Gap at charge neutrality of a Dirac cone in an oblique superlattice with plane group p1

In the infinite plane, H = σ·p + U + mσz with p = −i∇ and

U = −0.4 C₁ + 0.3 C₂ − 0.3 C₃
m = 0.1
C₁ = cos x
C₂ = sin y
C₃ = cos(x − y)

The coordinates are the phases of the reciprocal basis vectors b₁ and b₂, the second anticlockwise of the first, and energies are in units of ħ|b₁| times the cone's velocity. Reciprocal vectors G = (h, j) have integer entries, and |G|² = h² + 0.5hj + 2j². Number the bands in order as …, −1, 1, …, continuing from the bare cones. Bound Δ = min E₁(k) − max E₋₁(k).

Bounds, including those on ‖W‖ and |k| below, are rounded outwards (lower ones down, upper ones up). Percentages and bounds on Δ come from the printed numbers.

Subdivision bounds the two entries of W = U + mσz: −0.77 ≤ 0.1 − 0.4 C₁ + 0.3 C₂ − 0.3 C₃ ≤ 0.97 and −0.97 ≤ −0.1 − 0.4 C₁ + 0.3 C₂ − 0.3 C₃ ≤ 0.77. So ‖W‖ ≤ 0.97.

H has no lowest level, so a truncated matrix A gives no bound by itself. In the window |E| < 0.7, and for |k| ≤ 0.804, an omitted wave keeps a margin d = |G| − 0.804 − 0.97 − 0.7. If every d is positive, the omitted block of H − E has an inverse between ±1/d, even while W is being switched on. So by the Schur complement, with N states kept, bands −1 and 1 lie between levels N/2 and N/2 + 1 of A − R and the same levels of A + R, where R = Σ W|p⟩⟨p|W/d over the omitted states. A bound counts only if it falls inside the window. Where a coarse search puts the edges:

states | least d | E₋₁ at (0, 0), in A | certified | E₁ at (0, 0), in A | certified
22 | (√5 − 0.804) − 1.67 ≈ −0.24 | −0.0763 | no bound | 0.0763 | no bound
46 | (√10 − 0.804) − 1.67 ≈ 0.69 | −0.0754 | [−0.0763, −0.0745] | 0.0754 | [0.0745, 0.0763]
86 | (√20 − 0.804) − 1.67 ≈ 2.00 | −0.07539 | [−0.07539, −0.07538] | 0.07539 | [0.07538, 0.07539]

In A, E₋₁ is too low with 22 states, and E₁ is too high with 22 states. The zone is a polygon with corners (19/31, −14/31), (12/31, 14/31), (12/31, −17/31), (−12/31, 17/31), (−12/31, −14/31) and (−19/31, 14/31).

k | bare cones | E₋₁ | E₁
(0, 0) | 0, 0 | [−0.076, −0.075] | [0.075, 0.076]
(1/2, 0) | −0.50, 0.50 | [−0.433, −0.432] | [0.432, 0.433]
(0, 1/2) | −0.71, 0.71 | [−0.567, −0.566] | [0.566, 0.567]
(1/2, −1/2) | −0.79, 0.79 | [−0.597, −0.596] | [0.596, 0.597]
(19/31, −14/31) | −0.80, 0.80 | [−0.588, −0.587] | [0.587, 0.588]
(12/31, 14/31) | −0.80, 0.80 | [−0.566, −0.565] | [0.565, 0.566]

A is affine in k. On a triangle, the top Ritz value of A + R in the centre's states up to band −1 is convex, and so greatest at a corner. Six triangles give E₋₁ ≤ 0.098:

corners | top Ritz value there
(0, 0), (−12/31, −14/31), (−19/31, 14/31) | −0.013, −0.236, −0.225
(0, 0), (−12/31, 17/31), (−19/31, 14/31) | 0.011, −0.566, −0.529
(19/31, −14/31), (−12/31, −14/31), (0, 0) | −0.442, −0.439, 0.002
(19/31, −14/31), (−12/31, 17/31), (0, 0) | −0.072, −0.025, −0.049
(19/31, −14/31), (12/31, −17/31), (−12/31, −14/31) | −0.504, −0.548, −0.406
(19/31, −14/31), (12/31, 14/31), (−12/31, 17/31) | 0.098, −0.463, −0.242

For E₁, add to A − R a large multiple of the projector on the centre's states up to band −1. By its rank, the least eigenvalue is still at most the level that bounds E₁. That is concave, and so least at a corner. Six triangles give E₁ ≥ −0.103:

corners | least eigenvalue there
(0, 0), (−12/31, −14/31), (−19/31, 14/31) | 0.013, 0.233, 0.222
(0, 0), (−12/31, 17/31), (−19/31, 14/31) | −0.011, 0.566, 0.528
(19/31, −14/31), (−12/31, −14/31), (0, 0) | 0.440, 0.437, −0.002
(19/31, −14/31), (−12/31, 17/31), (0, 0) | 0.068, 0.019, 0.049
(19/31, −14/31), (12/31, −17/31), (−12/31, −14/31) | 0.503, 0.548, 0.404
(19/31, −14/31), (12/31, 14/31), (−12/31, 17/31) | −0.103, 0.461, 0.237

Conversely, E₋₁ ≥ −0.0753697 at about (0.0001, 0.001), found by the bisection below, and E₁ ≤ 0.0753697 there too, so Δ ≤ 0.1507394. The slack is the distance to that, as a share of its size. Now bisect the worst cell repeatedly, each half keeping its parent's bound if that is better.

triangles | max E₋₁ ≤ | min E₁ ≥ | Δ ≥ | slack | time
6 + 6 | 0.098 | −0.103 | −0.201 | 233% | 0.1 s
24 + 24 | −0.025 | 0.023 | 0.048 | 68% | 0.7 s
100 + 100 | −0.0745 | 0.0745 | 0.1490 | 1.2% | 3.0 s
400 + 400 | −0.0753672 | 0.0753672 | 0.1507344 | 0.0033% | 12 s

So 0.1507344 ≤ Δ ≤ 0.1507394. Discarding the cells whose bounds rule them out puts the maximum within 0.006 of (0, 0.001) and the minimum within 0.006 of (0, 0.001), up to symmetry.